Casimir bounds for Mn₈ as an 8-site fragment of the face-centred cubic lattice

All 8 sites are Mn³⁺ (s = 2). H = Σ J Sᵢ·Sⱼ over 16 bonds (model values, cm⁻¹):
J = 4 on 1–2, 2–3, 2–4, 2–5, 2–6, 3–4, 3–5, 3–7, 3–8, 4–6, 4–7, 4–8, 5–6, 5–8, 6–8, 7–8
Bound E₀, the lowest of its 390,625 energies, by splitting H into solvable pieces.

Bounds are rounded outwards (lower ones down, upper ones up). Gaps, the slack and its shares come from the printed numbers.

If H is a sum of pieces, E₀ is at least the sum of their lowest eigenvalues. S(A) sums the spins on the sites A, so S(A)² = Σ s(s+1) + 2Σ Sᵢ·Sⱼ. Two such spins of sizes a and b, coupled to c (written a ⊗ b → c), have S(A)·S(B) = [c(c+1) − a(a+1) − b(b+1)]/2. Images are under (3 4)(5 6).

Minimizing each bond, E₀ ≥ −16×4×2×(2 + 1) = −384. That would need S₂·S(1,3,4,5,6) = −5×6 = −30, below its minimum −22.

A star is a site with some of its neighbours. A linear program shares the couplings among stars:
  2 S₈·S(3…7) ≥ −2×2×(10 + 1) = −44
  2 S₂·S(1,3,4,5) ≥ −2×2×(8 + 1) = −36; likewise S₂·S(1,3,4,6)
  2 S₃·S(4,5,7,8) ≥ −2×2×(8 + 1) = −36; likewise S₄·S(3,6,7,8)
  2 S₅·S(2,3,6,8) ≥ −2×2×(8 + 1) = −36; likewise S₆·S(2,4,5,8)
  2 S₇·S(3,4,8) ≥ −2×2×(6 + 1) = −28
Pairs in several pieces get their full J: 2×2 = 4 on 1–2, 2–3, 2–5, 3–4, 3–5, 3–7, 3–8, 5–6, 5–8, 7–8 (and pairs equivalent by symmetry). So E₀ ≥ −44 − 2×36 − 2×36 − 2×36 − 28 = −288. No weights do better: ⟨Sᵢ·Sⱼ⟩ = −6 on 1–2, 3–5, 4–6, 7–8; −4 on 2–3, 2–4, 2–5, 2–6, 3–4, 3–7, 3–8, 4–7, 4–8, 5–6, 5–8, 6–8 obeys all such inequalities at this energy. But it makes S(3,4,7,8)² = 24 + 2×(−5×4 − 6) = −28, below its minimum 0.

Adding triangles and tetrahedra:
  2 S(3,4,7,8)² ≥ 0
  2 S(2,3,5)² ≥ 0; likewise S(2,4,6)²
  2 S(5,6,8)² ≥ 0
  4 S₁·S₂ ≥ −4×2×(2 + 1) = −24
Subtract the squares' s(s+1) terms, 26×6 = 156. So E₀ ≥ −24 − 156 = −180. Bicliques such as S(2,8)·S(3,4,5,6) gain nothing.

S(A)², S(B)² and S(A)·S(B) commute, so mixed pieces are solvable too, bonded or not:
  4 S₂·S(1,3,4,5,6) + (2/3) S(1,3,4,5,6)² is least at 2 ⊗ 6 → 4: 4×(−14) + (2/3)×42 = −28
  4 S₈·S(3…7) + S(3…7)² is least at 2 ⊗ 4 → 2: 4×(−10) + 20 = −20
  −(4/3) S₁·S(3,4,5,6) + (1/3) S(3,4,5,6)² is least at 2 ⊗ 4 → 6: −(4/3)×8 + (1/3)×20 = −4
  −2 S₅·S(4,7) + S(4,7)² is least at 2 ⊗ 2 → 4: −2×4 + 6 = −2 [2 images]
  −2 S₃·S₆ ≥ −2×2×2 = −8; likewise S₄·S₅
Pairs in several pieces get their full J: 4/3 − 4/3 = 0 on 1–3, 1–5; 2 + 4/3 + 2/3 = 4 on 3–4, 3–5, 5–6; 2 + 4/3 + 2/3 − 2×2 = 0 on 3–6; 2×2 = 4 on 3–7; 2 − 2 = 0 on 5–7 (and pairs equivalent by symmetry). Subtract the squares' s(s+1) terms, (41/3)×6 = 82. So E₀ ≥ −28 − 20 − 4 − 2×2 − 2×8 − 82 = −154.

Any state's mean energy bounds E₀ from above. A collinear state with 2, 4, 5, 7 down frustrates 2–4, 2–5, 3–8, 4–7, 6–8 and gives −11×16 + 5×16 = −96. In a coupled state Sᵢ acts as gᵢS(A) (projection theorem), with g = 1 at first. Joining A to B adds the energy K times the product S(A)·S(B), where K = Σ J gᵢgⱼ over the bonds between them:
  Align S(3,6) to 4: g = 1/2.
  Align S(4,5) to 4: g = 1/2.
  S(3,6) with S(4,5), 4 ⊗ 4 → 3: product (12 − 20 − 20)/2 = −14, K = 4×4×(1/2)×(1/2) = 4, energy −56; g scales by 1/2 and 1/2.
  S₁ with S(3,4,5,6), 2 ⊗ 3 → 5: product (30 − 6 − 12)/2 = 6, K = 0, energy 0; g scales by (6 + 6)/30 = 2/5 and 3/5.
  S(1,3,4,5,6) with S₂, 5 ⊗ 2 → 3: product (12 − 30 − 6)/2 = −12, K = 4×(2/5) + 4×4×(3/20) = 4, energy −48; g scales by (30 − 12)/12 = 3/2 and −1/2.
  S(1…6) with S₇, 3 ⊗ 2 → 4: product (20 − 12 − 6)/2 = 1, K = 2×4×(9/40) = 1.8, energy 1.8; g scales by (12 + 1)/20 = 13/20 and 7/20.
  S(1…7) with S₈, 4 ⊗ 2 → 2: product (6 − 20 − 6)/2 = −10, K = 4×4×(117/800) + 4×(7/20) = 3.74, energy −37.4.
So E₀ ≤ −56 − 48 + 1.8 − 37.4 = −139.6, with S = 2.

method | certified E₀ | relative gap to −145.33
16 bonds | ≥ −384.00 | 164%
+ 130 stars | ≥ −288.00 | 98.2%
+ 12 triangles and tetrahedra | ≥ −180.00 | 24%
+ 39 bicliques | ≥ −180.00 | 24%
7 pieces as above | ≥ −154.00 | 6.0%
SDP, ⟨O†O⟩ ≥ 0 for O linear in the spins (18 moments, <0.1 s) | ≥ −179.94 | 24%
SDP, O quadratic (244 moments, <0.1 s) | ≥ −148.02 | 1.9%
collinear | ≤ −96.00 | 34%
coupled | ≤ −139.60 | 3.9%
matrix-product state (80 multiplets kept, S = 2, 2 s) | ≤ −145.33 | 0

Uncertified ⟨Sᵢ·Sⱼ⟩, averaged over images, in the matrix-product state (coupled state in brackets): −4.87 (−4.80) on 1–2, −1.91 (−1.80) on 2–3, −2.03 (−1.80) on 2–5, −2.28 (−3.50) on 3–4, −2.98 (−3.50) on 3–5, −1.55 (0.23) on 3–7, −1.19 (−1.46) on 3–8, −2.48 (−3.50) on 5–6, −2.40 (−1.46) on 5–8, −2.57 (−3.50) on 7–8. The last split's slack, −145.33 + 154 = 8.67, divides among its pieces by how far their means in that state (from unrounded correlations) exceed their minima:
piece | mean | minimum | share with images
−2 S₅·S(4,7) + S(4,7)² | 0.22 | −2 | 51%
−2 S₃·S₆ | −6.85 | −8 | 27%
4 S₈·S(3…7) + S(3…7)² | −19.31 | −20 | 8%
−(4/3) S₁·S(3,4,5,6) + (1/3) S(3,4,5,6)² | −3.34 | −4 | 8%
4 S₂·S(1,3,4,5,6) + (2/3) S(1,3,4,5,6)² | −27.43 | −28 | 7%
Rounding makes the shares total 101%.